Hydrogen in a hard sphere with a square-planar field

In atomic units and without spin, H = ½p² − 1/r + 0.01(x⁴ − 6x²y² + y⁴) in the continuum ball r < 3, with ψ = 0 at its wall. Enclose E, the lowest level with L_z ≡ 0 mod 4, odd parity in y and odd parity in z. Levels are counted within that sector.

Bounds are rounded outwards (lower ones and floors down, upper ones up). Gaps come from the printed numbers.

Split off U = 0.01(x⁴ − 6x²y² + y⁴), which is at least −0.81 in the ball. The rest separates, and local energies bound its first levels:
level | orbital (m) | at least | with U = −0.81
1 | 6h (4) | 4.398 | 3.588
2 | 8k (4) | 7.109 | 6.299
3 | 7h (4) | 8.786 | 7.976

Try f = r⁵(3 − r)Y(5, 4), where Y(ℓ, m) are normalized spherical harmonics with Condon–Shortley signs, taken real and going as sin mφ.
  (x⁴ − 6x²y² + y⁴)Y(5, 4) = r⁴[(8√29393/4199)Y(9, 8)], and ⟨r⁴⟩ = 12285/323.
With ⟨½p²⟩ = 35/6 and ⟨1/r⟩ = 5/12, E ≤ 35/6 − 5/12 ≤ 5.417, and the variance is 21.41. Temple's bound E ≥ ⟨H⟩ − variance/(ρ − ⟨H⟩) needs a floor ρ under level 2 but above ⟨H⟩, and 6.299 is one.

To raise it, replace U by sU − 0.81(1 − s), so that every level rises with s. A floor ρ for one level then stays valid at larger s. There, each negative root of (H − ρ)v = μ(H − ρ)²v in a basis gives a floor ρ + 1/μ for one of the levels below (Lehmann). With 100 polynomials, and each s chosen beforehand from their Ritz values:
s | floor used | new floors, from level 1 | seconds, given the matrices
1 | 7.976 for level 3 | 4.397, 7.107 | 0.005
With ρ = 7.107 as the floor for level 2, the single function f gives E ≥ 5.4167 − 21.41/1.690 ≥ −8. Two orthogonal functions, each normalized, do better:
function | row of H | row of H² | coefficient
r⁵(3 − r)Y(5, 4) | 5.4167, 2.8060 | 50.750, 99.785 | 10
r⁵(3 − r)(r − 39/16)Y(5, 4) | 2.8060, 12.3383 | 99.785, 344.824 | −3
That mixture has ⟨H⟩ ≈ 484.3547/109 ≈ 4.4436, ⟨H²⟩ ≈ 2191.316/109 ≈ 20.104 and variance 0.358, so 4.30 ≤ E ≤ 4.45.

Lehmann's lower bound is Temple's for the best mixture. Here it and Ritz's upper bound use polynomials in r, x, y and z that vanish at the wall, and Δ ≈ 2.71 is the distance to level 2.
degree | functions | Lehmann from 6.299 | Lehmann from 7.107 | Ritz | gap/Δ | seconds, given the matrices
6 | 1 | −19 | −8 | 6 | 5.2 | 0.003
7 | 2 | 4.26 | 4.31 | 4.43 | 0.044 | 0.004
8 | 4 | 4.388 | 4.3923 | 4.3999 | 0.0028 | 0.004
9 | 6 | 4.3921 | 4.3941 | 4.3989 | 0.0018 | 0.003
10 | 10 | 4.3942 | 4.3958 | 4.3979 | 7.7e-4 | 0.003
12 | 20 | 4.3971717 | 4.3971729 | 4.3971760 | 1.1e-6 | 0.003
14 | 35 | 4.3971733 | 4.3971740 | 4.3971757 | 6.3e-7 | 0.004

The best function has ⟨x⁴ − 6x²y² + y⁴⟩ ≈ −0.318 (f has 0), and its largest weights are 0.99972 on Y(5, 4), 2.7e-4 on Y(9, 8) and 1.4e-7 on Y(7, 4) (uncertified).

Scaling the applied field:
factor | steps in s | level 2's floor before | after | lower | upper
0.1 | 0 | 7.028 | 7.028 | 4.39875 | 4.39876
0.3 | 0 | 6.866 | 6.866 | 4.39862 | 4.39863
0.7 | 1 | 6.542 | 7.108 | 4.39798 | 4.39799
1 | 1 | 6.299 | 7.107 | 4.39717 | 4.39718
1.3 | 1 | 6.056 | 7.105 | 4.39607 | 4.39608